Extending a lower bound as orbitals are added: 8 electrons in 7 orbitals of carbonyl ylide with its O–C3 bond stretched to 1.70 Å

Carbonyl ylide (C₂H₄O, SMILES C=[O+][CH2-], with its heavy atoms numbered from the left), with its O–C3 bond stretched from 1.29 to 1.70 Å. Bond lengths in Å: C1–O 1.28; C3–H6 1.08. We keep 8 electrons in 7 localized RHF/6-31G* orbitals, and freeze the other 16. Filled in the mean field: 1 = σ(O–C3), 2 = σ(C3–H6), 3 = π(C1–O), 4 = p(C3). Empty: 5 = π*(C1–O), 6 = σ*(O–C3), 7 = σ*(C3–H6).

Let a_p and b_p remove an up and a down electron from orbital p, and E_pq = a_p†a_q + b_p†b_q. Then H = Σ h_pq E_pq + ½ Σ (pq|rs) (E_pq E_rs − δ_qr E_ps) is defined by these rounded integrals, with h_pq = h_qp and (pq|rs) = (qp|rs) = (rs|pq). Any others are set to zero. That can drop small repulsion integrals. With that and the rounding, this H is only a model of the active space. Energies are in millihartree.
h11 = −4085, h22 = −3288, h33 = −3217, h44 = −2796, h55 = −2531, h66 = −3174, h77 = −2362, h12 = −107, h16 = −122, h17 = 35, h26 = 110, h27 = −352, h34 = −200, h35 = 531, h45 = −148, h67 = 154
(11|11) = 814, (11|22) = 320, (11|33) = 560, (11|44) = 364, (11|55) = 439, (11|66) = 555, (11|77) = 320, (22|22) = 694, (22|33) = 225, (22|44) = 441, (22|55) = 234, (22|66) = 465, (22|77) = 643, (33|33) = 592, (33|44) = 272, (33|55) = 489, (33|66) = 369, (33|77) = 224, (44|44) = 472, (44|55) = 278, (44|66) = 473, (44|77) = 427, (55|55) = 491, (55|66) = 329, (55|77) = 231, (66|66) = 627, (66|77) = 461, (77|77) = 646
(12|12) = 7, (13|13) = 44, (14|14) = 12, (15|15) = 21, (16|16) = 126, (17|17) = 9, (24|24) = 42, (25|25) = 6, (26|26) = 38, (27|27) = 154, (34|34) = 15, (35|35) = 143, (36|36) = 9, (45|45) = 62, (46|46) = 28, (47|47) = 24, (56|56) = 10, (67|67) = 31
(11|12) = 16, (11|16) = 141, (11|17) = −31, (11|26) = −44, (11|27) = 63, (11|34) = 46, (11|35) = −167, (11|45) = −10, (11|67) = −34, (22|12) = −7, (22|16) = −75, (22|17) = 28, (22|26) = 16, (22|27) = 14, (22|34) = 21, (22|35) = −22, (22|45) = 91, (33|16) = 123, (33|17) = −25, (33|26) = −26, (33|27) = 30, (33|34) = 11, (33|35) = −112, (33|45) = −64, (33|67) = −22, (44|12) = 9, (44|16) = −63, (44|27) = 91, (44|34) = 24, (44|35) = −26, (44|45) = 85, (44|67) = 8, (55|16) = 73, (55|17) = −16, (55|26) = −18, (55|27) = 32, (55|34) = −15, (55|35) = −7, (55|45) = −70, (55|67) = −14, (66|12) = 16, (66|16) = −38, (66|26) = −19, (66|27) = 115, (66|34) = 38, (66|35) = −87, (66|45) = 72, (77|12) = −6, (77|16) = −73, (77|17) = 27, (77|26) = 11, (77|27) = −13, (77|34) = 21, (77|35) = −25, (77|45) = 87
(12|16) = −8, (12|26) = −14, (12|27) = 15, (12|67) = −10, (13|14) = 15, (13|15) = −28, (13|24) = 6, (13|36) = 16, (13|56) = −16, (14|15) = −7, (14|24) = 9, (14|46) = −14, (14|47) = 6, (14|56) = −9, (15|36) = −12, (15|56) = 10, (16|17) = −20, (16|27) = −27, (16|35) = −59, (16|45) = −46, (16|67) = −10, (17|26) = −6, (17|27) = −7, (17|35) = 12, (17|45) = 6, (17|67) = −8, (24|25) = 16, (24|46) = −11, (24|47) = 28, (24|57) = 11, (25|47) = 11, (26|27) = −9, (26|35) = 6, (26|45) = 6, (26|67) = 29, (27|34) = 8, (27|35) = −9, (27|45) = 28, (34|35) = −39, (34|45) = 17, (35|45) = −21, (35|67) = 7, (36|56) = −6, (45|67) = 8, (46|47) = −8, (46|56) = 9, (47|57) = 10

We have numbered the empty orbitals roughly in order of falling occupation, from a preliminary diagonalization of the whole active space. We begin with orbitals 1 to 5, dropping every term of H that has another, and then bring back the others one at a time. H, E₀, the operators and the sums over orbitals always refer to the orbitals kept so far.

E₀ is the lowest energy of this finite-basis H for 8 electrons with total spin 0. ⟨H⟩ is linear in the moments γ_pq = ⟨E_pq⟩ and Γ(pq|rs) = ⟨E_pq E_rs⟩ − δ_qr γ_ps, the spin-free one- and two-electron reduced density matrices (RDMs). As H is real, we can take the state to be real, with γ_pq = γ_qp and Γ(pq|rs) = Γ(rs|pq) = Γ(qp|sr). Minimizing ⟨H⟩ over all values of the moments that meet a chosen set of necessary conditions is a semidefinite program, and gives a lower bound (the variational 2-RDM method, or bootstrap).

Our operators are the excitations E_pq, the triplet excitations M_pq = √6 b_p†a_q, the singlet pairs S_pq = b_q a_p + b_p a_q, the triplet pairs T_pq = √6 a_q a_p, the hole pairs S† and T†, and c_p = √2 a_p and c†. The square roots only clear fractions. Averaging a state over all directions of its spin leaves γ and Γ unchanged, so we always do so, for trial states too. Then γ and Γ determine the averages of our operators' products. Normal ordering gives
⟨E_pq†E_rs⟩ = δ_pr γ_qs + Γ(qp|rs)
⟨M_pq†M_rs⟩ = 3δ_pr γ_qs − Γ(qp|rs) − 2Γ(qs|rp)
⟨S_pq†S_rs⟩ = Γ(pr|qs) + Γ(ps|qr)
⟨T_pq†T_rs⟩ = Γ(pr|qs) − Γ(ps|qr)
For holes, add 2δ_pq w_rs + 2δ_rs w_pq − δ_ps w_rq − δ_rq w_ps to each Γ(pq|rs), where w = δ − γ.

The N-representability conditions that we impose are:
- Sum rules, two for the number of electrons and one for the total spin: Σ γ_pp = 8, Σ_r Γ(pq|rr) = 7γ_pq and Σ_r Γ(pr|rq) = −2γ_pq.
- Box bounds: 0 ≤ γ_pp ≤ 2, 0 ≤ Γ(pp|qq) ≤ 4, and any other γ is within ±1 and Γ within ±2.
- ⟨A†A⟩ ≥ 0 for each single operator A above.
- The square O†O has ⟨O†O⟩ ≥ 0 for every real combination O of the operators in a chosen basis, so that their moment matrix ⟨A†B⟩ is positive semidefinite. It has a block for each type of operator, and the constant 1 counts as type E. Complete blocks give the P (S, T), Q (S†, T†) and G (E, M) conditions. With only two holes, as at the start, Q alone would already be exact.

This H is small enough to diagonalize, so we do that first. To make a trial state, we take the main kets of the exact lowest state, and optimize and round their amplitudes. This trial state, which we don't normalize, gives an upper bound. In its kets, pq creates the singlet pair a_p†b_q† + a_q†b_p†, and pp creates a_p†b_p†.
ψ = 100|11 22 33 44⟩ − 19|11 22 44 55⟩ − 12|11 22 33 55⟩ − 8|11 22 34 55⟩ − 5|11 22 33 45⟩ + 3|11 22 35 44⟩
Its energy is U ≈ −15749.569, and its correlation energy, counted from its first ket, is 38. The orbitals hold 2.00, 2.00, 1.92, 1.96 and 0.12 electrons. By the gap we mean U minus the lower bound, and by a gain or loss a rise or fall of the lower bound. We also solve with complete blocks beforehand, and use that bound and E₀ to judge our progress and decide when to stop.

We start with the operators that act only within orbitals {1}, {2, 4} or {3, 5}:
Complete blocks: c, c†
Block E: 1, E11, E22, E24, E33, E35, E42, E44, E53, E55
Block M: M11, M22, M24, M33, M35, M42, M44, M53, M55
Block S: S11, S22, S24, S33, S35, S44, S55
Block S†: S11†, S22†, S24†, S33†, S35†, S44†, S55†
Block T: T24, T35
Block T†: T24†, T35†
The bound is then −18397.

At each step we look for single operators or small groups that would rule out the current minimizer, and shortlist them, mainly by cheap estimates that use ψ. We try each candidate by solving again, and keep the one that raises the bound most per operator. Those that we show or work through are picked afterwards: the winner, and a sample that favours large gains and violations. Choices are made before rounding, and ties or very near ties are broken arbitrarily. Gains, losses and computed bounds follow from the rounded gaps, so a very small gain or loss shows as zero. Moments, matrix entries, weights and other diagnostics are each rounded from unrounded values, so they can disagree in the last digits, or show as zero when small. Numbers are computed in floating point unless they are called proved. Proved bounds are rounded outwards, and the windows between them come from the printed numbers, as do percentages. By the minimizer we mean the optimal moments, taken near their analytic centre if they aren't unique.

The dual solution is a certificate: it writes ⟨H⟩ as the bound plus nonnegative terms, such as weighted squares. A term's slack is its value in ψ, so the slacks add up to the gap and show where the bound, or ψ, falls short. In a tight certificate, an operator's square can therefore have a large weight only if the operator nearly annihilates ψ. A certificate's split into squares isn't unique, so squares that we quote in different places can come from different splits.

Step 1. The gap is 2647. We try 50 candidates, and show 8.
Terms with most slack, taking at most one from each block: 158(2 − Γ(33|45)) has 342; 156(2 − Γ(45|55)) has 310; 154(2 + Γ(44|45)) has 294.
(a) The minimizer has Γ(11|45) = 2 (−0.16 in ψ; coefficient −20 in ⟨H⟩, counting every term with this moment), Γ(22|45) = −2 (−0.16 in ψ; coefficient 182 in ⟨H⟩), γ11 = 2.00, γ22 = 2, γ55 = 0.11, Γ(11|11) = 2.00, Γ(11|22) = 4.00, Γ(22|22) = 2 and Γ(45|54) = −0.06. For O = E45 − 0.7 E11 + 0.7 E22,
⟨O†O⟩ = [γ55 + Γ(45|54)] + 0.49[γ11 + Γ(11|11)] + 0.49[γ22 + Γ(22|22)] − 1.4Γ(11|45) + 1.4Γ(22|45) − 0.98Γ(11|22) = 0.05 + 1.96 + 1.96 − 2.80 − 2.80 − 3.92 = −5.55, against 0.05 in ψ.
Adding E45 would constrain Γ(33|45), Γ(45|55), Γ(44|45), Γ(22|45) and 3 more, whose box-bound terms have slack 342 + 310 + 294 + 280 + 272 = 1498. It gains 1325.
(b) The minimizer has Γ(44|45) = −2 (−0.09 in ψ; coefficient 170 in ⟨H⟩), γ44 = 1.95, γ45 = 0.29, Γ(44|44) = 1.95 and Γ(44|55) = 0.12. For O = M44 − M45,
⟨O†O⟩ = [3γ44 − 3Γ(44|44)] + [3γ55 − 2Γ(44|55) − Γ(45|54)] − 2[3γ45 − 3Γ(44|45)] = 0.00 + 0.15 − 13.74 = −13.59, against 0.1 in ψ.
Adding M45 would constrain Γ(33|45), Γ(45|55), Γ(44|45), Γ(22|45) and 6 more, whose box-bound terms have slack 342 + 310 + 294 + 280 + 628 = 1854. It gains 1285.
(c) The minimizer has Γ(35|54) = 2 (−0.05 in ψ; coefficient −42 in ⟨H⟩), Γ(34|55) = 2 (0.10 in ψ; coefficient −30 in ⟨H⟩), Γ(33|55) = 0.10 and Γ(35|53) = −0.05. For O = S35 − S45,
⟨O†O⟩ = [Γ(33|55) + Γ(35|53)] + [Γ(44|55) + Γ(45|54)] − 2[Γ(34|55) + Γ(35|54)] = 0.05 + 0.06 − 8.00 = −7.89, against 0.05 in ψ.
Adding S45 would constrain Γ(45|55), Γ(44|45), Γ(34|35), Γ(34|55) and 3 more, whose box-bound terms have slack 310 + 294 + 157 + 137 + 178 = 1076. It gains 966.
Gains from other candidates: E54 → 1195; M43 → 737; S25 → 285; S34 → 451; S45† → 998.
We keep E45, which moves an electron from π*(C1–O) to p(C3). Since E45 puts an electron into the nearly full p(C3), it nearly annihilates ψ, and its square averages to only 0.048 there. The new certificate has E45 in the square of E33 + 0.86 E55 − 0.82 E45 + 0.14 E35 − 3.42 + …, with weight 189, and its cross terms with E45 supply all of the coefficient −42 of Γ(35|54) in ⟨H⟩.

In tables, O combines the new operators, and perhaps some already in the basis, so that its square has a negative average at the minimizer.

Steps 2 to 9, showing only what we keep:
step | gap | add | O | ⟨O†O⟩ | in ψ | gain
2 | 1322 | E34 | E34 − E35 | −5.3 | 0.18 | 607
3 | 715 | S45† | S11† − 0.9 S45† | −6.3 | 0.01 | 240
4 | 475 | M12 | M11 − M12 | −12 | 0 | 145
5 | 330 | M45 | M22 − M45 | −8.1 | 0.12 | 100
6 | 230.0 | E13, E14, E31 | E14 + E42 + 0.8 E13 + 0.8 E31 | −17 | 0.1 | 219.1
7 | 10.85 | E54 | E35 − 0.8 E45 + 0.3 E53 − 0.3 E54 | −0.16 | 0.053 | 8.99
8 | 1.860 | S34† | S34† − 0.7 S33† − 0.2 S55† | −0.084 | 0.0006 | 1.168
9 | 0.692 | T14† | T14† + T24† | −0.034 | 0 | 0.243

With 11 operators added, the gap is 0.449. We stop here, and accept this gap against the 0.153 that complete blocks would leave. We try removing each operator in turn, and drop 23 that add little. We keep these, with a gap of 0.449:
Block E: all but E12, E15, E21, E22, E23, E25, E32, E41, E43, E51 and E52
Block M: M12, M22, M33, M35, M44, M45, M53, M55
Block S†: S11†, S22†, S33†, S34†, S35†, S44†, S45†, S55†
Block T†: T14†, T24†
Block c†: c1†, c2†

The sum-of-squares certificate for the conditions that we chose, rounded to rational numbers and verified in exact arithmetic, proves E₀ ≥ −15750.019.

With the trial state, we have proved −15750.019 ≤ E₀ ≤ −15749.569, a window of 0.450, or 1.2% of ψ's correlation energy. Our earlier diagonalization gave E₀ ≈ −15749.722, so the lower bound is off by 0.297 and the upper by 0.153.

Now bring back orbital 6, σ*(O–C3). That can lower E₀, so the last lower bound need not hold.

As before, we first diagonalize H, solve with complete blocks, and make a trial state:
ψ = 200|11 22 33 44⟩ − 37|11 22 33 55⟩ − 35|11 22 33 45⟩ − 33|11 22 44 55⟩ − 22|11 22 34 55⟩ + 17|16 22 33 45⟩ − 14|22 33 44 66⟩ − 9|16 22 33 44⟩ − 8|11 22 33 66⟩ + 8|16 22 33 55⟩ + 6|16 22 35 44⟩ + 5|22 33 45 66⟩ − 4|11 33 44 66⟩ + 4|16 22 34 55⟩ + 4|22 33 55 66⟩ + 3|11 22 35 44⟩ − 3|11 26 33 45⟩ − 2|11 26 33 55⟩ − 2|13 22 44 56⟩ + 2|15 22 33 46⟩ − 2|16 22 44 55⟩ + 2|22 44 55 66⟩ − |11 26 35 44⟩ + |22 34 55 66⟩
Its energy is U ≈ −15784.958, and its correlation energy, counted from its first ket, is 73. The orbitals hold 1.96, 2.00, 1.93, 1.84, 0.23 and 0.05 electrons, each rounded separately.

With the basis that we have, the bound is −21006.

No operator in the basis acts on the new orbital yet. So for as long as box bounds account for over 30% of the gap, we try whole classes of operators that do, and keep the class that gains most per operator if it closes at least a fifth of the gap. The gap is 5221.
Terms with most slack: 248(2 + Γ(11|16)) has 462; 185(2 − Γ(16|22)) has 415.
The off-diagonal moments that lower the minimizer's energy most, relative to ψ, are Γ(11|16) = −2 (−0.14 in ψ; coefficient 282 in ⟨H⟩), Γ(16|33) = −2 (−0.25 in ψ; coefficient 246 in ⟨H⟩), Γ(35|66) = 2 (−0.01 in ψ; coefficient −174 in ⟨H⟩) and Γ(16|22) = 2 (−0.25 in ψ; coefficient −150 in ⟨H⟩).
add | gain
E16, E26, E36, E46, E56 | 3639
E16, E26, E36, E46, E56, E61, E62, E63, E64, E65, E66 | 4769
E61, E62, E63, E64, E65 | 2973
M16, M26, M36, M46, M56 | 1006
M16, M26, M36, M46, M56, M61, M62, M63, M64, M65, M66 | 2535
M61, M62, M63, M64, M65 | 756
S16, S26, S36, S46, S56, S66 | 273
S16†, S26†, S36†, S46†, S56†, S66† | 1689
T16, T26, T36, T46, T56 | 320
T16†, T26†, T36†, T46†, T56† | 321
We keep E16, E26, E36, E46 and E56.

The gap is 1582.
Terms with most slack: 126(2 + Γ(16|16)) has 234; 82(2 − Γ(35|66)) has 166.
Off the diagonal, the energy is lowered most by Γ(35|66) = 2 (−0.01 in ψ; coefficient −174 in ⟨H⟩), Γ(16|22) = 2 (−0.25 in ψ; coefficient −150 in ⟨H⟩) and Γ(22|45) = −2 (−0.48 in ψ; coefficient 182 in ⟨H⟩).
add | gain
E61, E62, E63, E64, E65 | 578
E61, E62, E63, E64, E65, E66 | 1130
M16, M26, M36, M46, M56 | 790
M16, M26, M36, M46, M56, M61, M62, M63, M64, M65, M66 | 1271
M61, M62, M63, M64, M65 | 539
S16, S26, S36, S46, S56, S66 | 298
S16†, S26†, S36†, S46†, S56†, S66† | 1083
T16, T26, T36, T46, T56 | 165
T16†, T26†, T36†, T46†, T56† | 253
We keep E61, E62, E63, E64, E65 and E66.

The gap is 452.
Slack in each block or other part of the certificate, leaving out any that rounds to zero: box bounds 393, single operators 2, E 49, M 2, S† 5, c† 1.
Terms with most slack: 28(2 − Γ(12|62)) has 56; 27(2 − Γ(12|26)) has 51; 24(2 − Γ(15|36)) has 49.
Off the diagonal, the energy is lowered most by Γ(12|66) = −2 (0.01 in ψ; coefficient 32 in ⟨H⟩), Γ(12|62) = 2 (0.00 in ψ; coefficient −28 in ⟨H⟩), Γ(12|26) = 2 (0.12 in ψ; coefficient −28 in ⟨H⟩) and Γ(15|36) = 2 (−0.04 in ψ; coefficient −24 in ⟨H⟩).
add | gain
M16, M26, M36, M46, M56 | 276
M16, M26, M36, M46, M56, M61, M62, M63, M64, M65, M66 | 324
M61, M62, M63, M64, M65 | 183
S16, S26, S36, S46, S56, S66 | 37
S16†, S26†, S36†, S46†, S56†, S66† | 236
T16, T26, T36, T46, T56 | 27
T16†, T26†, T36†, T46†, T56† | 46
We keep M16, M26, M36, M46 and M56.

The gap is 176.2.
Off the diagonal, the energy is lowered most by Γ(15|63) = 2 (0.00 in ψ; coefficient −24 in ⟨H⟩), Γ(15|65) = −2 (0.00 in ψ; coefficient 20 in ⟨H⟩), Γ(12|16) = 2 (0.00 in ψ; coefficient −16 in ⟨H⟩) and Γ(16|16) = −0.35 (−0.14 in ψ; coefficient 126 in ⟨H⟩).
add | gain
M61, M62, M63, M64, M65 | 43.7
M61, M62, M63, M64, M65, M66 | 48.5
S16, S26, S36, S46, S56, S66 | 0.0
S16†, S26†, S36†, S46†, S56†, S66† | 142.1
T16, T26, T36, T46, T56 | 0.0
T16†, T26†, T36†, T46†, T56† | 4.3
We keep S16†, S26†, S36†, S46†, S56† and S66†.

Step 1. The gap is 34.1. We try 30 candidates, and show 9.
Off the diagonal, the energy is lowered most by γ34 = 0.10 (0.06 in ψ; coefficient −400 in ⟨H⟩), Γ(16|16) = −0.25 (−0.14 in ψ; coefficient 126 in ⟨H⟩) and Γ(11|35) = −0.001 (−0.034 in ψ; coefficient −334 in ⟨H⟩).
add | O | ⟨O†O⟩ | in ψ | gain
E15 | E15 + 0.7 E56 | −0.21 | 0.035 | 3.8
E41 | E24 + 0.5 E31 + 0.4 E41 | −0.045 | 0.018 | 0.9
M15 | M15 − M56 | −0.94 | 0.16 | 2.1
M25 | M25 + 0.8 M56 | −0.28 | 0.057 | 0.3
M41 | M56 − 0.9 M36 − 0.6 M46 − 0.4 M41 | −0.15 | 0.051 | 0.5
S16, S44, S55 | S16 + S55 + 0.2 S44 | −0.46 | 0.27 | 1.0
S16, S55 | S16 + 0.9 S55 | −0.33 | 0.33 | 0.7
S13† | S13† − 0.2 S56† | −0.11 | 0.039 | 6.1
S13†, S15† | S13† − S15† | −0.31 | 0.013 | 9.7
We keep S13†, which puts a singlet pair into σ(O–C3) and π(C1–O). To see why S13† and S56† go together, note that S13†|16 22 35 44⟩ = S56†|11 22 33 44⟩ and S13†|13 22 44 56⟩ = −2 S56†|11 22 33 44⟩. In ψ, |16 22 35 44⟩, |13 22 44 56⟩ and |11 22 33 44⟩ have amplitudes 6, −2 and 200, so they cancel in S13† − 0.05 S56†. Its square averages to 0.00067 in ψ, against 0.0052 for S13† alone. The new certificate has S13† in the square of S13† − 0.11 S56† + 0.08 S36† + …, with weight 124, and its cross terms with S13† supply −26 of the coefficient −118 of Γ(16|35) in ⟨H⟩.

Step 2. The gap is 27.98. We try 31 candidates, and show 9.
Terms with most slack: the square of E33 + 0.93 E55 + 0.85 E16 − 4.3 + … with weight 239 has 5; the square of S11† − 0.68 S35† + 0.63 S22† + 0.59 S44† + … with weight 38 has 5.
add | O | ⟨O†O⟩ | in ψ | gain
E15 | E15 + 0.8 E56 | −0.32 | 0.041 | 3.75
E43 | E44 − 0.9 E33 + 0.9 E55 − 0.8 E43 − 0.6 E66 + 0.1 E53 | −0.058 | 0.28 | 0.32
M11 | M11 + 0.8 M35 | −0.28 | 0.23 | 3.26
M15 | M15 − M56 | −1.2 | 0.16 | 1.63
M66 | M55 − 0.9 M35 + 0.8 M44 + 0.8 M66 | −0.20 | 0.22 | 3.26
S11, S66 | S66 + 0.1 S11 | −0.033 | 0.011 | 0.10
S16, S44, S55 | S16 + S55 + 0.2 S44 | −0.60 | 0.27 | 0.79
S12† | S12† + 0.8 S11† | −0.14 | 0.014 | 2.46
S15† | S15† − 0.9 S13† | −0.33 | 0.013 | 3.63
We keep E15, which moves an electron from π*(C1–O) to σ(O–C3). Since E15 puts an electron into the nearly full σ(O–C3), it nearly annihilates ψ, and its square averages to only 0.014 there. The new certificate has E15 in the square of E15 − 0.46 E13 + 0.18 E56 − 0.1 E14 + …, with weight 30, and its cross terms with E15 supply −27 of the coefficient −56 of Γ(13|51) in ⟨H⟩.

Step 3. The gap is 24.23. We try 31 candidates, and show 6.
Slack by part: single operators 1.3, E 12.6, M 3.5, S† 6.3, c† 0.5.
Off the diagonal, the energy is lowered most by γ34 = 0.11 (0.06 in ψ; coefficient −400 in ⟨H⟩), Γ(16|16) = −0.22 (−0.14 in ψ; coefficient 126 in ⟨H⟩), Γ(11|35) = −0.015 (−0.034 in ψ; coefficient −334 in ⟨H⟩) and Γ(16|33) = −0.272 (−0.247 in ψ; coefficient 246 in ⟨H⟩).
add | O | ⟨O†O⟩ | in ψ | gain
M34 | M16 − 0.9 M34 | −0.14 | 0.16 | 1.84
M61 | M16 − 0.1 M61 | −0.040 | 0.0067 | 2.66
M63 | M56 − 0.5 M36 − 0.4 M46 + 0.04 M63 | −0.0063 | 0.080 | 0.09
M65 | M56 − 0.5 M46 + 0.4 M65 | −0.054 | 0.17 | 0.03
S14† | S14† + 0.7 S13† − 0.2 S56† | −0.14 | 0.018 | 2.61
T16†, T26† | T16† + T26† | −0.10 | 0.001 | 1.36
We keep M61, which moves an electron from σ(O–C3) to σ*(O–C3) and flips its spin. Note that M16|22 33 44 66⟩ = −M61|11 22 33 44⟩. These kets have amplitudes −14 and 200 in ψ, so they cancel in M16 − 0.07 M61. Its square averages to 0.0030 in ψ, against 0.035 for M16 alone. The new certificate has M61 in the square of M16 + 0.56 M26 + 0.41 M22 − 0.12 M61 + …, with weight 34, and its cross terms with M61 supply 23 of the coefficient 126 of Γ(16|16) in ⟨H⟩.

Step 4. The gap is 21.57. We try 29 candidates, and show 6.
add | O | ⟨O†O⟩ | in ψ | gain
M34 | M34 + 0.7 M44 + 0.5 M55 | −0.15 | 0.080 | 1.43
M41 | M56 − 0.6 M36 − 0.5 M46 − 0.3 M41 | −0.044 | 0.051 | 0.57
S12† | S12† + 0.8 S11† | −0.095 | 0.014 | 1.57
S14† | S13† + 0.8 S14† − 0.2 S56† | −0.10 | 0.016 | 1.72
S15† | S15† − 0.8 S13† | −0.074 | 0.013 | 1.43
S15†, S25† | S25† + 0.9 S13† − 0.9 S15† | −0.32 | 0.013 | 1.47
We keep S14†, which puts a singlet pair into σ(O–C3) and p(C3).

Step 5. The gap is 19.85. We try 30 candidates, and show 9.
Terms with most slack: the square of E55 + 0.99 E33 + 0.88 E11 − 4.55 + … with weight 228 has 3.8; the square of S22† + 0.88 S44† + 0.79 S11† − 0.78 S35† + … with weight 26 has 3.1.
add | O | ⟨O†O⟩ | in ψ | gain
E21 | E21 + 0.4 E11 − 0.4 E44 − 0.4 E55 | −0.061 | 0.028 | 1.37
E41 | E24 + 0.4 E31 + 0.3 E41 | −0.022 | 0.011 | 0.36
M21 | M21 − 0.8 M35 + 0.1 M53 | −0.19 | 0.056 | 0.93
M24 | M56 − 0.8 M24 − 0.5 M36 − 0.4 M46 | −0.031 | 0.068 | 0.04
M43 | M22 − 0.5 M33 − 0.4 M43 | −0.066 | 0.053 | 0.36
M64 | M56 − 0.5 M36 − 0.4 M46 + 0.04 M64 | −0.0064 | 0.071 | 0.04
S35, S44, S66 | S66 − 0.5 S35 + 0.1 S44 | −0.040 | 0.079 | 0.05
S12† | S12† + 0.7 S44† + 0.2 S55† | −0.12 | 0.022 | 1.67
S15† | S15† − 0.8 S13† | −0.073 | 0.013 | 1.68
We keep S15†, which puts a singlet pair into σ(O–C3) and π*(C1–O).

Steps 6 to 11, showing only what we keep:
step | gap | add | O | ⟨O†O⟩ | in ψ | gain
6 | 18.17 | M34 | M22 − 0.8 M34 | −0.24 | 0.10 | 1.50
7 | 16.67 | S12† | S12† + 0.7 S44† + 0.2 S55† | −0.095 | 0.022 | 1.38
8 | 15.29 | E43 | E26 + 0.5 E34 − 0.5 E43 − 0.3 E33 + 0.3 E44 | −0.037 | 0.036 | 0.69
9 | 14.60 | M54 | M45 − 0.9 M35 + 0.5 M12 − 0.3 M54 + 0.2 M53 | −0.092 | 0.086 | 0.78
10 | 13.82 | T23† | T23† − 0.6 T14† | −0.056 | 0.018 | 0.63
11 | 13.19 | M15 | M56 − 0.6 M15 | −0.069 | 0.11 | 0.34

Step 12. The gap is 12.85. We try 36 candidates, and show 7.
Slack by part: single operators 0.4, E 6.4, M 2.5, S† 3.5, T† 0.1.
Terms with most slack: the square of E55 + 0.99 E33 + 0.76 E16 − 4.15 + … with weight 223 has 2.5; the square of S44† + 0.81 S11† + 0.78 S22† − 0.76 S35† + … with weight 29 has 1.9.
Off the diagonal, the energy is lowered most by γ35 = −0.028 (−0.023 in ψ; coefficient 1062 in ⟨H⟩), Γ(16|16) = −0.18 (−0.14 in ψ; coefficient 126 in ⟨H⟩), Γ(46|46) = −0.23 (−0.07 in ψ; coefficient 28 in ⟨H⟩) and γ45 = −0.226 (−0.241 in ψ; coefficient −296 in ⟨H⟩).
Gains from some candidates: E41 → 0.13; M21 → 0.16; M23 → 0.00; S11, S44 and S66 → 0.25; S25† → 0.02; T25† → 0.21; T46† → 0.26.
A larger group can help where its members can't. So when progress is slow, we may also add many of a block's operators at once, and repeatedly drop those that the certificate needs least. Of the groups along the way that are small enough for one step (never over 14) and keep over 15% of the gain that the pruning starts with, we take the one that gains most per operator. Blocks that are hardly violated or lack fewer than four operators are left out. A dash means that the operators added gain too little to be worth pruning, or that pruning left no such group.
block | lowest eigenvalue if complete | missing operators | gain from all | group left by pruning | its gain | per operator
E | −0.060 | 9 | 1.13 | E12, E21, E23, E25, E41, E51 | 1.10 | 0.18
M | −0.14 | 19 | 2.25 | M21, M66 | 0.62 | 0.31
S | −0.18 | 21 | 1.93 | S11, S33, S34, S35, S44, S45, S55, S66 | 1.56 | 0.20
T† | −0.10 | 12 | 3.52 | T13†, T15†, T25†, T36†, T46†, T56† | 2.48 | 0.41
We keep T13†, T15†, T25†, T36†, T46† and T56†.

With 39 operators added, the gap is 10.37. We stop here, and accept this gap against the 6.11 that complete blocks would leave. We try removing each operator in turn, and drop E42, E63, M36, M46, T23†, c1† and c2†, which add little. The gap is then 10.89.

The sum-of-squares certificate for the conditions that we chose, rounded to rational numbers and verified in exact arithmetic, proves E₀ ≥ −15795.86.

With the trial state, we have proved −15795.86 ≤ E₀ ≤ −15784.95, a window of 10.91, or 15% of ψ's correlation energy. Our earlier diagonalization gave E₀ ≈ −15785.79, so the lower bound is off by 10.07 and the upper by 0.84.

Now bring back orbital 7, σ*(C3–H6).

As before, we first diagonalize H, solve with complete blocks, and make a trial state:
ψ = 100|11 22 33 44⟩ − 19|11 22 33 45⟩ − 19|11 22 33 55⟩ − 16|11 22 44 55⟩ − 11|11 22 34 55⟩ − 8|11 33 44 77⟩ + 8|16 22 33 45⟩ − 7|22 33 44 66⟩ − 5|16 22 33 44⟩ − 4|11 22 33 66⟩ + 4|16 22 33 55⟩ + 3|16 22 35 44⟩ + 2|11 24 33 57⟩ − 2|11 26 33 45⟩ − 2|11 33 44 66⟩ + 2|11 33 55 77⟩ + 2|16 22 34 55⟩ + 2|17 22 33 44⟩ + 2|22 33 45 66⟩ + 2|22 33 55 66⟩ + |11 22 33 67⟩ − |11 26 33 55⟩ − |11 26 35 44⟩ + |11 33 44 67⟩ + |11 33 45 77⟩ + |11 34 55 77⟩ + |11 44 55 77⟩ − |13 22 44 56⟩ + |15 22 33 46⟩ − |16 22 44 55⟩ + |16 27 33 44⟩ − |16 33 45 77⟩ − |17 22 33 45⟩ − |17 22 35 44⟩ + |22 33 44 67⟩ + |22 44 55 66⟩
Its energy is U ≈ −15801.354, and its correlation energy, counted from its first ket, is 89. The orbitals hold 1.96, 1.98, 1.93, 1.83, 0.24, 0.05 and 0.02 electrons, each rounded separately.

With the basis that we have, the bound is −20517.

The gap is 4716.
Terms with most slack: 154(2 + Γ(27|27)) has 284; 129(2 + Γ(27|66)) has 259.
Off the diagonal, the energy is lowered most by Γ(27|66) = −2 (0.00 in ψ; coefficient 230 in ⟨H⟩), Γ(27|44) = −2 (0.00 in ψ; coefficient 182 in ⟨H⟩), Γ(27|27) = −2 (−0.15 in ψ; coefficient 154 in ⟨H⟩) and γ67 = −0.93 (−0.01 in ψ; coefficient 308 in ⟨H⟩).
add | gain
E17, E27, E37, E47, E57, E67 | 3522
E17, E27, E37, E47, E57, E67, E71, E72, E73, E74, E75, E76, E77 | 4414
E71, E72, E73, E74, E75, E76 | 3165
M17, M27, M37, M47, M57, M67 | 1574
M17, M27, M37, M47, M57, M67, M71, M72, M73, M74, M75, M76, M77 | 3394
M71, M72, M73, M74, M75, M76 | 1470
S17, S27, S37, S47, S57, S67, S77 | 493
S17†, S27†, S37†, S47†, S57†, S67†, S77† | 2575
T17, T27, T37, T47, T57, T67 | 22
T17†, T27†, T37†, T47†, T57†, T67† | 173
We keep E17, E27, E37, E47, E57 and E67.

The gap is 1194.
Slack by part: box bounds 1091, single operators 3, E 86, M 4, S† 9, T† 1.
Terms with most slack: 154(2 + Γ(27|27)) has 284; 56(2 + Γ(24|47)) has 111; 54(2 − Γ(27|77)) has 108.
Off the diagonal, the energy is lowered most by Γ(27|27) = −2 (−0.15 in ψ; coefficient 154 in ⟨H⟩), γ67 = −0.43 (−0.01 in ψ; coefficient 308 in ⟨H⟩) and Γ(17|22) = −2 (0.08 in ψ; coefficient 56 in ⟨H⟩).
add | gain
E71, E72, E73, E74, E75, E76 | 730
E71, E72, E73, E74, E75, E76, E77 | 892
M17, M27, M37, M47, M57, M67 | 575
M17, M27, M37, M47, M57, M67, M71, M72, M73, M74, M75, M76, M77 | 1083
M71, M72, M73, M74, M75, M76 | 377
S17, S27, S37, S47, S57, S67, S77 | 174
S17†, S27†, S37†, S47†, S57†, S67†, S77† | 888
T17, T27, T37, T47, T57, T67 | 1
T17†, T27†, T37†, T47†, T57†, T67† | 175
We keep E71, E72, E73, E74, E75, E76 and E77.

The gap is 302.
Terms with most slack: 30(2 + Γ(12|72)) has 60; 22(2 + Γ(25|74)) has 44; 22(2 + Γ(25|47)) has 43.
Off the diagonal, the energy is lowered most by Γ(12|72) = −2 (0.00 in ψ; coefficient 30 in ⟨H⟩), Γ(27|27) = −0.47 (−0.15 in ψ; coefficient 154 in ⟨H⟩), Γ(25|74) = −2 (0.00 in ψ; coefficient 22 in ⟨H⟩) and Γ(25|47) = −2 (−0.03 in ψ; coefficient 22 in ⟨H⟩).
add | gain
M17, M27, M37, M47, M57, M67 | 204
M17, M27, M37, M47, M57, M67, M71, M72, M73, M74, M75, M76, M77 | 220
M71, M72, M73, M74, M75, M76 | 77
S17, S27, S37, S47, S57, S67, S77 | 0
S17†, S27†, S37†, S47†, S57†, S67†, S77† | 214
T17, T27, T37, T47, T57, T67 | 0
T17†, T27†, T37†, T47†, T57†, T67† | 40
We keep M17, M27, M37, M47, M57 and M67.

The gap is 98.3.
Slack by part: box bounds 44, single operators 1, E 36, M 9, S† 7, T† 1.
Terms with most slack: 22(2 + Γ(25|74)) has 44; the square of E27 + 0.23 E66 + 0.21 E72 − 0.25 + … with weight 360 has 13.
Off the diagonal, the energy is lowered most by Γ(25|74) = −2 (0.00 in ψ; coefficient 22 in ⟨H⟩), Γ(27|27) = −0.40 (−0.15 in ψ; coefficient 154 in ⟨H⟩), γ45 = −0.22 (−0.26 in ψ; coefficient −296 in ⟨H⟩) and Γ(33|45) = −0.44 (−0.52 in ψ; coefficient −128 in ⟨H⟩).
add | gain
M71, M72, M73, M74, M75, M76 | 14.8
M71, M72, M73, M74, M75, M76, M77 | 16.7
S17, S27, S37, S47, S57, S67, S77 | 0.1
S17†, S27†, S37†, S47†, S57†, S67†, S77† | 58.7
T17, T27, T37, T47, T57, T67 | 0.0
T17†, T27†, T37†, T47†, T57†, T67† | 2.0
We keep S17†, S27†, S37†, S47†, S57†, S67† and S77†.

Step 1. The gap is 39.6. We try 29 candidates, and show 10.
Slack by part: single operators 1.1, E 21.3, M 7.7, S† 8.5, T† 1.0.
Terms with most slack: the square of E55 + 0.99 E33 + 0.69 E16 − 3.96 + … with weight 201 has 6; the square of M27 + 0.24 M12 − 0.22 M44 + 0.19 M17 + … with weight 53 has 6.
(a) The minimizer has Γ(25|47) = −0.27 (−0.03 in ψ; coefficient 22 in ⟨H⟩) and Γ(27|27) = −0.27 (−0.15 in ψ; coefficient 154 in ⟨H⟩). For A = M27, B = M54 and C = M72,
⟨A†A⟩ = 3γ77 − 2Γ(22|77) − Γ(27|72) = 0.10
⟨A†B⟩ = −2Γ(25|47) − Γ(27|45) = 0.59, ⟨B†B⟩ = 3γ44 − 2Γ(44|55) − Γ(45|54) = 4.55
⟨A†C⟩ = −3Γ(27|27) = 0.82, ⟨B†C⟩ = −2Γ(24|57) − Γ(27|54) = 0.14, ⟨C†C⟩ = 3γ22 − 2Γ(22|77) − Γ(27|72) = 5.84
So O = A − 0.1B − 0.1C has ⟨O†O⟩ = −0.075, against 0.038 in ψ.
Adding M72 gains 6.5.
(b) The minimizer has Γ(22|67) = −0.048 (−0.013 in ψ; coefficient 0 in ⟨H⟩) and Γ(12|77) = 0.017 (−0.001 in ψ; coefficient −12 in ⟨H⟩). For A = T27, B = T17 and C = T26,
⟨A†A⟩ = Γ(22|77) − Γ(27|72) = 0
⟨A†B⟩ = Γ(12|77) − Γ(17|72) = 0.023, ⟨B†B⟩ = Γ(11|77) − Γ(17|71) = 0.03
⟨A†C⟩ = Γ(22|67) − Γ(26|72) = −0.08, ⟨B†C⟩ = Γ(12|76) − Γ(16|72) = 0.05, ⟨C†C⟩ = Γ(22|66) − Γ(26|62) = 0.22
So O = A − 0.6B + 0.4C has ⟨O†O⟩ = −0.070, against 0.021 in ψ.
Adding T17, T26 and T27 gains 1.5.
Gains from other candidates: E52 → 2.5; M24 → 0.8; M76 → 0.3; S25† → 0.6; T16† and T17† → 2.5; T16†, T17† and T26† → 3.1; T23† → 0.1; T37† → 0.1.
We keep M72, which moves an electron from σ(C3–H6) to σ*(C3–H6) and flips its spin. Note that M27|11 33 44 77⟩ = −M72|11 22 33 44⟩. These kets have amplitudes −8 and 100 in ψ, so they cancel in M27 − 0.08 M72. Its square averages to 0.0040 in ψ, against 0.040 for M27 alone. The new certificate has M72 in the square of M27 − 0.14 M44 + 0.13 M67 − 0.1 M72 + …, with weight 101, and its cross terms with M72 supply 62 of the coefficient 154 of Γ(27|27) in ⟨H⟩.

Step 2. The gap is 33.1. We try 30 candidates, and show 11.
(a) The minimizer has Γ(12|76) = 0.027 (0.005 in ψ; coefficient −20 in ⟨H⟩) and Γ(12|77) = 0.021 (−0.001 in ψ; coefficient −12 in ⟨H⟩). For A = E21, B = E76 and C = E77,
⟨A†A⟩ = γ11 + Γ(12|21) = 0.002
⟨A†B⟩ = Γ(12|76) = 0.027, ⟨B†B⟩ = γ66 + Γ(67|76) = 0.08
⟨A†C⟩ = Γ(12|77) = 0.021, ⟨B†C⟩ = γ67 + Γ(67|77) = −0.035, ⟨C†C⟩ = γ77 + Γ(77|77) = 0.08
So O = A − 0.4B − 0.4C has ⟨O†O⟩ = −0.022, against 0.022 in ψ.
Adding E21 gains 2.4.
(b) The minimizer has Γ(77|77) = 0.038 (0.013 in ψ) and Γ(27|77) = 0.009 (0.000 in ψ; coefficient −26 in ⟨H⟩). For A = M77, B = M27 and C = M72,
⟨A†A⟩ = 3γ77 − 3Γ(77|77) = 0
⟨A†B⟩ = −3Γ(27|77) = −0.028, ⟨B†B⟩ = 3γ77 − 2Γ(22|77) − Γ(27|72) = 0.097
⟨A†C⟩ = 3γ27 − 3Γ(27|77) = −0.04, ⟨B†C⟩ = −3Γ(27|27) = 0.63, ⟨C†C⟩ = 3γ22 − 2Γ(22|77) − Γ(27|72) = 5.86
So O = A + 0.6B − 0.05C has ⟨O†O⟩ = −0.018, against 0.012 in ψ.
Adding M77 gains 1.2.
(c) The minimizer has γ66 = 0.10 (0.05 in ψ) and γ67 = −0.031 (−0.008 in ψ; coefficient 308 in ⟨H⟩). For A = T16† and B = T17†,
⟨A†A⟩ = 6 − 3γ11 − 3γ66 + Γ(11|66) − Γ(16|61) = 0
⟨A†B⟩ = −3γ67 + Γ(11|67) − Γ(16|71) = 0.068, ⟨B†B⟩ = 6 − 3γ11 − 3γ77 + Γ(11|77) − Γ(17|71) = 0.08
So O = A − 0.6B has ⟨O†O⟩ = −0.053, against 0.027 in ψ.
Adding T16† and T17† gains 2.5, though neither helps alone.
Gains from other candidates: E25 → 0.8; E41 → 0.1; E42 → 1.5; E63 → 0.1; M21 → 0.5; M24 → 0.3; S24† → 1.1; T17, T26 and T27 → 1.1.
We keep E21, which moves an electron from σ(O–C3) to σ(C3–H6). The new certificate has E21 in the square of E11 + 0.87 E66 + 0.73 E21 − 0.62 E26 − 4.18 + …, with weight 90, and its cross terms with E21 supply −81 of the coefficient −244 of γ16 in ⟨H⟩.

Step 3. The gap is 30.7. We try 31 candidates, and show 10.
Off the diagonal, the energy is lowered most by γ45 = −0.22 (−0.26 in ψ; coefficient −296 in ⟨H⟩), Γ(33|45) = −0.44 (−0.52 in ψ; coefficient −128 in ⟨H⟩) and Γ(27|27) = −0.21 (−0.15 in ψ; coefficient 154 in ⟨H⟩).
add | O | ⟨O†O⟩ | in ψ | gain
E12 | E67 − 0.9 E12 + 0.8 E21 + 0.3 E66 + 0.1 E62 | −0.032 | 0.043 | 1.9
E42 | E57 + 0.6 E47 + 0.4 E42 | −0.031 | 0.026 | 1.3
E63 | E46 + 0.3 E13 − 0.2 E31 + 0.2 E75 + 0.1 E64 − 0.07 E63 | −0.0060 | 0.032 | 0.2
M24 | M56 − 0.7 M24 − 0.6 M15 | −0.053 | 0.12 | 0.2
M46 | M56 − 0.6 M15 − 0.5 M46 | −0.037 | 0.10 | 0.1
M77 | M77 + 0.8 M27 − 0.2 M44 − 0.1 M72 | −0.020 | 0.027 | 0.5
S24† | S24† + 0.1 S57† | −0.021 | 0.0088 | 0.7
T26, T27 | T27 + 0.3 T26 | −0.014 | 0.0062 | 0.3
T16†, T17† | T16† − 0.5 T17† | −0.038 | 0.017 | 2.0
T23† | T13† − 0.9 T23† + 0.05 T56† | −0.043 | 0.0035 | 0.3
We keep E12, which moves an electron from σ(C3–H6) to σ(O–C3). The new certificate has E12 in the square of E66 + 0.93 E11 − 0.39 E12 − 5.22 + …, with weight 140.

Step 4. The gap is 28.79. We try 30 candidates, and show 8.
Slack by part: single operators 0.9, E 16.3, M 4.3, S† 6.4, T† 0.9.
Terms with most slack: the square of E55 + 0.99 E33 + 0.65 E11 − 4.19 + … with weight 307 has 4.4; the square of S11† + 0.93 S44† + 0.92 S22† + 0.78 S27† + … with weight 24 has 3.5.
add | O | ⟨O†O⟩ | in ψ | gain
E25 | E25 + E47 + 0.2 E74 | −0.061 | 0.066 | 0.59
E42 | E57 + 0.6 E47 + 0.3 E42 | −0.025 | 0.019 | 1.29
M24 | M56 − 0.7 M24 − 0.6 M15 | −0.071 | 0.12 | 0.18
M43 | M45 − 0.9 M44 − 0.8 M26 − 0.5 M27 + 0.4 M43 | −0.052 | 0.033 | 0.16
M71 | M16 + 0.8 M27 + 0.3 M35 − 0.08 M61 − 0.08 M72 + 0.05 M71 | −0.0051 | 0.027 | 0.30
S24† | S24† + 0.1 S57† | −0.020 | 0.0088 | 0.83
T16†, T17† | T16† − 0.4 T17† | −0.029 | 0.010 | 1.68
T57† | T15† − 0.7 T36† − 0.6 T24† − 0.3 T46† + 0.13 T56† − 0.06 T57† | −0.016 | 0.053 | 0.32
We keep E42, which moves an electron from σ(C3–H6) to p(C3).

With 30 operators added, the gap is 27.50. We stop here, and accept this gap against the 15.75 that complete blocks would leave. We try removing each operator in turn, and drop 14 that add little. We keep these, with a gap of 28.93:
Block E: all but E22, E23, E25, E32, E37, E41, E51, E52, E63 and E73
Block M: M16, M22, M26, M27, M33, M34, M35, M44, M45, M53, M54, M55, M61, M67, M72
Block S†: all but S12†, S23†, S24†, S25†, S26†, S47† and S57†
Block T†: T13†, T14†, T15†, T24†, T36†, T46†, T56†

The sum-of-squares certificate for the conditions that we chose, rounded to rational numbers and verified in exact arithmetic, proves E₀ ≥ −15830.29. These are some of its main squares:
weight | operator | slack
379 | E33 + 0.97 E55 + 0.8 E11 − 4.71 + … | 4.1
251 | E27 + 0.35 E66 − 0.24 E16 − 0.71 + … | 1.6
189 | E16 − 0.36 E35 − 0.32 E66 + 0.72 + … | 1.7
128 | E35 − 0.45 E66 − 0.31 E11 + 0.78 + … | 1.5
61 | S33† − 0.47 S35† + 0.26 S55† − 0.25 S45† + … | 0.5
The sum E11 + E66 counts the electrons in σ(O–C3) and σ*(O–C3) together, and that number fluctuates much less than its parts: its variance is 0.010 in ψ, against 0.059 for E66 alone.

With the trial state, we have proved −15830.29 ≤ E₀ ≤ −15801.35, a window of 28.94, or 33% of ψ's correlation energy. Our earlier diagonalization gave E₀ ≈ −15805.27, so the lower bound is off by 25.02 and the upper by 3.92.

Here is a summary, with the gaps that complete blocks would leave, alone and with the T1 and T2 conditions (⟨O†O + OO†⟩ ≥ 0 for every cubic O):
orbitals | operators kept | gap | with P, Q and G | with T1 and T2 too
5 | 35 | 0.449 | 0.153 | 0.153
6 | 67 | 10.89 | 6.11 | 0.957
7 | 83 | 28.93 | 15.75 | 4.33